Weighted Anderson clusters for the spin-(½, 5/2) Heisenberg cross-coupled ladder

Each cell n ∈ ℤ has spins aₙ and bₙ of lengths ½ and 5/2 (ħ = 1), and

H = Σₙ [aₙ·aₙ₊₁ + bₙ·bₙ₊₁ + 1.5 aₙ·bₙ + 2 (aₙ·bₙ₊₁ + bₙ·aₙ₊₁)].

Bound the ground-state energy per cell, e, by sharing each coupling among its copies in a finite cluster, equally and then optimally.

Gaps come from the printed, rounded bounds.

If the translates of K add up to H, then e is at least K's lowest level. All bounds are verified and rounded outwards. On the consecutive sites a₁, b₁, a₂, b₂ (written a₁…b₂), equal shares give

K = a₁·a₂ + b₁·b₂ + (3/4) (a₁·b₁ + a₂·b₂) + 2 (a₁·b₂ + b₁·a₂).

For total spin 0, with a₁ + b₁ of length 2 or 3, the matrix is [[−151/24, √35/6], [√35/6, −323/24]]. The lowest sectors of K begin at −(79 + 2√221)/8 ≈ −13.592 for total spin 0 (2 multiplets), −12.517 for 1 (4), −10.361 for 2 (4) and −7.110 for 3 (4). So e ≥ −13.592.

On b₁…b₃, equal shares give

K = a₂·a₃ + (1/2) (b₁·b₂ + b₂·b₃) + (3/4) (a₂·b₂ + a₃·b₃) + 2 a₂·b₃ + b₁·a₂ + b₂·a₃.

The lowest sectors of K begin at −9.477 for total spin ½ (8 multiplets), −11.165 for 3/2 (16), −11.930 for 5/2 (21) and −10.205 for 7/2 (20). So e ≥ −11.930.

The lowest multiplet has ⟨b₁·b₂⟩ = −7.35 and ⟨b₂·b₃⟩ = −6.86; ⟨a₂·b₂⟩ = 1.15 and ⟨a₃·b₃⟩ = 1.09; ⟨b₁·a₂⟩ = −1.26 and ⟨b₂·a₃⟩ = −1.72. To first order, moving part of a positive coupling to a copy with a higher mean raises the level. Optimizing and rounding gives

K = a₂·a₃ + 0.45 b₁·b₂ + 0.55 b₂·b₃ + 2.65 a₂·b₂ − 1.15 a₃·b₃ + 2 a₂·b₃ + 1.75 b₁·a₂ + 0.25 b₂·a₃.

The lowest sectors of K begin at −9.722 for total spin 3/2, −11.7441 for 5/2, −11.713 for 7/2 and −10.682 for 9/2. So e ≥ −11.745. This cluster's −11.744 in the table below uses the shares before rounding.

Matrix-product states of bond dimension χ give e ≤ −10.509 (χ = 2), −10.944 (χ = 4), −11.100 (χ = 8), −11.133 (χ = 16), −11.144 (χ = 32) and −11.146 (χ = 48). For 6 of the 9 clusters tried, picked by their results, the table has the lower bound with equal shares, that level's total spin, and the bound with optimized shares. A gap is the distance to −11.146 as a fraction of |e| ≈ 11.146.

cluster | spins | states | equal shares | total spin | gap | optimized | gap | time
a₁…b₂ | 4 | 144 | −13.592 | 0 | 22% | −13.592 | 22% | 0.02 s
b₁…b₃ | 5 | 864 | −11.930 | 5/2 | 7.0% | −11.744 | 5.4% | 0.09 s
a₁…b₃ | 6 | 1728 | −11.709 | 3 | 5.1% | −11.606 | 4.1% | 0.1 s
a₁…a₄ | 7 | 3456 | −11.776 | 5/2 | 5.7% | −11.606 | 4.1% | 0.5 s
a₁…b₄ | 8 | 20736 | −11.787 | 0 | 5.8% | −11.606 | 4.1% | 3 s
b₁…a₅ | 8 | 20736 | −11.924 | 0 | 7.0% | −11.606 | 4.1% | 5 s

So −11.606 ≤ e ≤ −11.146. The lower bound comes from the row a₁…b₃, by a separate certificate that is not printed. On a₁…a₄ optimizing gains 0.170. With the rest kept equal, reweighting aₙ·aₙ₊₁ and bₙ·bₙ₊₁ alone recovers 3% of the unrounded gain; aₙ·bₙ alone, 1%; aₙ·bₙ₊₁ and bₙ·aₙ₊₁ alone, 75% (separate gains need not add up).

On b₁…a₅, the rounded shares below, listed from left to right, prove e ≥ −11.608. This cluster's −11.606 in the table above uses the shares before rounding. At the optimum, some state of the lowest level gives all copies of a term one mean. The means are uncertified.

term | copies' means at equal shares | new shares | common mean at the optimum | trial state
aₙ·aₙ₊₁ | −0.20, −0.17, −0.23 | 0.61, 0.5, −0.11 | −0.223 | −0.214
bₙ·bₙ₊₁ | −7.92, −6.73, −7.01 | −0.05, 0.5, 0.55 | −7.223 | −6.887
aₙ·bₙ | 1.19, 1.13, 1.14 | 0.23, 1.04, 0.23 | 1.220 | 1.207
aₙ·bₙ₊₁ | −1.62, −1.67 | 1.04, 0.96 | −1.498 | −1.464
bₙ·aₙ₊₁ | −1.32, −1.20, −1.66, −1.71 | 0.48, 0.91, 0.55, 0.06 | −1.498 | −1.464

With coupling J on aₙ·bₙ₊₁ and bₙ·aₙ₊₁, the cluster b₁…b₃ has these rounded best shares. The upper bounds use χ ≤ 16.

J | equal-share bound | shares of bₙ·bₙ₊₁ | aₙ·bₙ | bₙ·aₙ₊₁ | e ≥ | e ≤
0.5 | −8.830 | 0.45, 0.55 | 1.15, 0.35 | −0.1, 0.6 | −8.799 | −8.459
1 | −9.297 | 0.5, 0.5 | 1, 0.5 | 0.5, 0.5 | −8.826 | −8.240
3 | −15.091 | 0.5, 0.5 | 3.25, −1.75 | 2.75, 0.25 | −14.735 | −14.067
4 | −18.257 | 0.5, 0.5 | 3.75, −2.25 | 3.75, 0.25 | −17.732 | −17.012